Lowest energy at 3 flux quanta per cell in a square lattice with plane group p4

A spinless charge in the infinite plane has H = (−i∇ − A)² + V, with

V = −0.1 C₁ − 0.1 C₂ + 0.05 C₃
C₁ = cos x + cos y
C₂ = cos x cos y
C₃ = cos(2x + y) + cos(x − 2y)

Lengths are in units of a/2π and energies of (2πħ/a)²/2m, for a square of side a. Reciprocal vectors G = (h, j) have integer entries, and |G|² = h² + j². The field B = curl A is uniform, and B times the cell's area is 2π × 3. Bound the bottom E₀ of the spectrum.

Bounds are rounded outwards (lower ones down, upper ones up) unless marked ≈, and the factors exp(−X/2) and √(1 − exp(−X)) below are rounded up. Percentages come from the printed numbers.

The cell's area is 4π², so B ≈ 0.47746483, and without V the Landau levels are (2n + 1)B. Term by term V ≥ −(0.1×2 + 0.1×1 + 0.05×2) = −0.4, and subdividing the cell proves V ≥ v = −0.211. Hence E₀ ≥ B + v ≥ 0.2664. By the diamagnetic inequality, E₀ is also at least its value with no field, which plane waves put above −0.0125. To mix the two, let K = (−i∇ − A)² ≥ B and write H = 0.9K + (0.1K + V). The bracket is at least the bottom of −0.1∇² + V, which plane waves put above −0.1056. So E₀ ≥ 0.9B − 0.1056 ≥ 0.3241, better than either.

Let P project on the lowest Landau level. It turns a wave exp(iG·r) into exp(−X/2) times a unitary, with X = |G|²/2B. These are the waves of V and V²:

wave | G² | sum of coefficients' sizes ≤ | X | exp(−X/2) ≤
C₁ | 1 | 2 | 1.047 | 0.593
C₂ | 2 | 1 | 2.094 | 0.351
C₃ | 5 | 2 | 5.24 | 0.073
C₄ = cos 2x + cos 2y | 4 | 2 | 4.19 | 0.124
C₅ = cos(2x − y) + cos(x + 2y) | 5 | 2 | 5.24 | 0.073
C₆ = cos 2x cos 2y | 8 | 1 | 8.38 | 0.016
C₇ = cos 3x + cos 3y | 9 | 2 | 9.425 | 0.009
C₈ = cos(3x + y) + cos(x − 3y) | 10 | 2 | 10.5 | 0.006
C₉ = cos(3x − y) + cos(x + 3y) | 10 | 2 | 10.5 | 0.006
C₁₀ = cos(3x + 2y) + cos(2x − 3y) | 13 | 2 | 13.6 | 0.002
C₁₁ = cos(4x + 2y) + cos(2x − 4y) | 20 | 2 | 20.9 | 0.001

So ‖PVP‖ ≤ 0.2×0.593 + 0.1×0.351 + 0.1×0.073 = 0.161. Each wave leaks out of the level with amplitude √(1 − exp(−X)), so the squared coupling to higher levels is at most (0.2×0.806 + 0.1×0.937 + 0.1×0.998)² ≤ 0.1259. It's also at most ‖PV²P‖, and
V² = 0.015 + 0.0075 C₁ + 0.01 C₂ + 0.005 C₃ + 0.0025 C₄ + 0.0025 C₅ − 0.0075 C₆ − 0.0025 C₇ − 0.005 C₈ + 0.0025 C₉ − 0.0025 C₁₀ + 0.00125 C₁₁
makes that at most 0.015 + 0.015×0.593 + 0.01×0.351 + 0.01×0.073 + 0.005×0.124 + 0.005×0.073 + 0.0075×0.016 + 0.005×0.009 + 0.01×0.006 + 0.005×0.006 + 0.005×0.002 + 0.0025×0.001 ≤ 0.0294. The two blocks of H are at least B − 0.161 ≥ 0.31646 and 3B + v ≥ 1.22139. The 2×2 matrix with that diagonal and squared coupling 0.0294 gives E₀ ≥ 0.2850, which is no improvement. From above, the level's Gaussian state damps each wave by exp(−X). Centred at (0, 0)π, where C₁ ≈ 2.00, C₂ ≈ 1.00 and C₃ ≈ 2.00, it gives E₀ ≤ 0.3955.

The unitaries for (1, 0) and (0, 1) commute up to exp(±2πi × 1/3), so they reduce to 3×3 clock and shift matrices, times phases exp(iθ₁) and exp(iθ₂). Now let P keep N levels. At each θ, Ritz's method gives an upper bound. Any E < (2N + 1)B + v is a lower one if no eigenvalue falls below it on subtracting [PV²P − (PVP)²]/[(2N + 1)B + v − E] (Schur). The best state's energy is stationary in θ, so a grid of half-spacing δ misses it by at most ½Σ|V(G)|(|h| + |j|)²δ² ≈ 0.750δ², an allowance that the lower bounds include.

N | (2N + 1)B + v | E₀ ≥ | E₀ ≤ | width/(B − E₀) | allowance for θ | time
1 | 1.22 | 0.3719 | 0.3888 | 17% | 0.00028 | 0.8 s
2 | 2.18 | 0.3781 | 0.3823 | 4.3% | 3.1×10⁻⁵ | 1.1 s
4 | 4.09 | 0.37890 | 0.37927 | 0.38% | 3.5×10⁻⁶ | 1.9 s
8 | 7.91 | 0.379026 | 0.379079 | 0.054% | 3.5×10⁻⁶ | 2.8 s
20 | 19.37 | 0.3790343 | 0.3790379 | 0.0037% | 3.5×10⁻⁶ | 7.2 s

So 0.3790343 ≤ E₀ ≤ 0.3790379, and the lattice lowers the energy by between 0.0984269 and 0.0984306. The lowest level's upper bound alone finds 90% of the proved 0.0984269. At other fields:

flux quanta | B | E₀ | B − E₀
0 | 0 | [−0.0125, −0.0124] | [0.0124, 0.0125]
2 | 0.31831 | [0.2419, 0.2420] | [0.0763, 0.0765]
3 | 0.47746483 | [0.3790343, 0.3790379] | [0.0984269, 0.0984306]
6 | 0.95493 | [0.8044, 0.8046] | [0.1503, 0.1506]